A waveguide of width 4 with two bulges

x | 0 | 2 | 4 | 7 | 9 | 12 | 13 | 19 | 22 | 26 | 27
ceiling | 4 | 7 | 7 | 5 | 8 | 6 | 5 | 5 | 7 | 4 | 6
floor | 0 | 0 | −1 | 0 | 1 | 0 | 1 | 2 | 3 | 1 | 2

Two hard walls run straight between these heights, and level beyond them. Bound the eigenvalues λₙ of −∇² below the continuum.

Bounds are rounded outwards (lower ones down, upper ones up), and all levels with the potential V are rounded down. Gaps and percentages come from the printed numbers.

The continuum's edge is π²/16 = 0.6168503. A cross-section of width w costs at least V = π²/w², so the lowest level of −f″ + Vf is a lower bound. Trial states f(x) times the local transverse ground state instead see W = V + (π²(a² + ab + b²)/3 + (a − b)²/4)/w², where a and b are the floor's and ceiling's slopes. So every level of −f″ + Wf is an upper bound (Born–Huang).

x | w | a, b | Ww²
0 to 2 | 4 to 7 | 0, 3/2 | 7π²/4 + 9/16 = 17.83
2 to 4 | 7 to 8 | −1/2, 0 | 13π²/12 + 1/16 = 10.75
4 to 7 | 8 to 5 | 1/3, −2/3 | 10π²/9 + 1/4 = 11.22
7 to 9 | 5 to 7 | 1/2, 3/2 | 25π²/12 + 1/4 = 20.81
9 to 12 | 7 to 6 | −1/3, −2/3 | 34π²/27 + 1/36 = 12.46
12 to 13 | 6 to 4 | 1, −1 | 4π²/3 + 1 = 14.16
13 to 19 | 4 to 3 | 1/6, 0 | 109π²/108 + 1/144 = 9.968
19 to 22 | 3 to 4 | 1/3, 2/3 | 34π²/27 + 1/36 = 12.46
22 to 26 | 4 to 3 | −1/2, −3/4 | 67π²/48 + 1/64 = 13.79
26 to 27 | 3 to 4 | 1, 2 | 10π²/3 + 1/4 = 33.15

At the energy edge − κ², the solution that decays on the left starts with f′/f = κ. By Sturm, a level lies lower exactly if f has a node or ends with f′/f < −κ. In unit steps, integrate with each step's least V at κ = 0.61, and with its largest W at κ = 0.46. The integration carries unrounded values.

to x | w there | least V | f′/f | largest W | f′/f
1 | 11/2 | 0.326 | 0.432 | 1.115 | 0.755
2 | 7 | 0.201 | 0.270 | 0.590 | 0.543
3 | 15/2 | 0.175 | 0.156 | 0.219 | 0.218
4 | 8 | 0.154 | 0.054 | 0.191 | −0.010
5 | 7 | 0.154 | −0.037 | 0.229 | −0.200
6 | 6 | 0.201 | −0.085 | 0.312 | −0.374
7 | 5 | 0.274 | −0.060 | 0.449 | −0.524
8 | 6 | 0.274 | −0.033 | 0.832 | −0.276
9 | 7 | 0.201 | −0.080 | 0.578 | −0.152
10 | 20/3 | 0.201 | −0.135 | 0.280 | −0.335
11 | 19/3 | 0.222 | −0.183 | 0.311 | −0.662
12 | 6 | 0.246 | −0.222 | 0.346 | −2.230
13 | 4 | 0.274 | −0.247 | 0.885 | node
14 | 23/6 | 0.617 | 0.109 | 0.678 | –
15 | 11/3 | 0.672 | 0.442 | 0.741 | –
16 | 7/2 | 0.734 | 0.626 | 0.814 | –
17 | 10/3 | 0.806 | 0.719 | 0.897 | –
18 | 19/6 | 0.888 | 0.785 | 0.994 | –
19 | 3 | 0.984 | 0.846 | 1.108 | –
20 | 10/3 | 0.888 | 0.811 | 1.384 | –
21 | 11/3 | 0.734 | 0.725 | 1.121 | –
22 | 4 | 0.617 | 0.642 | 0.926 | –
23 | 15/4 | 0.617 | 0.619 | 0.981 | –
24 | 7/2 | 0.702 | 0.661 | 1.126 | –
25 | 13/4 | 0.806 | 0.728 | 1.306 | –
26 | 3 | 0.934 | 0.810 | 1.532 | –
27 | 4 | 0.617 | 0.663 | 3.683 | –

The first ends above −0.61 with no node, so no level is below 0.2447. The second has a node, so λ₁ ≤ 0.4053. These and finer steps give these levels, where with V only the first is a bound:

step | levels with V | with W
1 | 0.2488, 0.3623, 0.5557 | 0.4037, 0.5530
1/4 | 0.2708, 0.3824, 0.5879 | 0.3663, 0.5054
1/32 | 0.2780, 0.3893, 0.5977 | 0.3568, 0.4941

Cutting off a lead 1.5 widths down with a Robin wall of coefficient κ leaves a tail that costs at least its threshold minus κ². So λₙ is at least the smaller of that and the cut region's n-th level, which finite elements bound by Lehmann–Goerisch. The same functions, with tails that decay at the rate κ, give upper bounds. Binding is the edge minus the upper bound.

n | κ | lower | upper | binding/edge | gap/binding
1 | 0.5427 | 0.322208 | 0.322212 | 47.8% | 0.0014%
2 | 0.419 | 0.441219 | 0.441222 | 28.5% | 0.0017%

Neumann cuts at x = 0 and 27 leave level 3 at or above 0.6372, so exactly two levels lie below the edge. Of the binding energies of the first two, in steps of 1/32, V gives 115% and 130%, and W gives 88% and 70%. The stepped V also has one spurious level.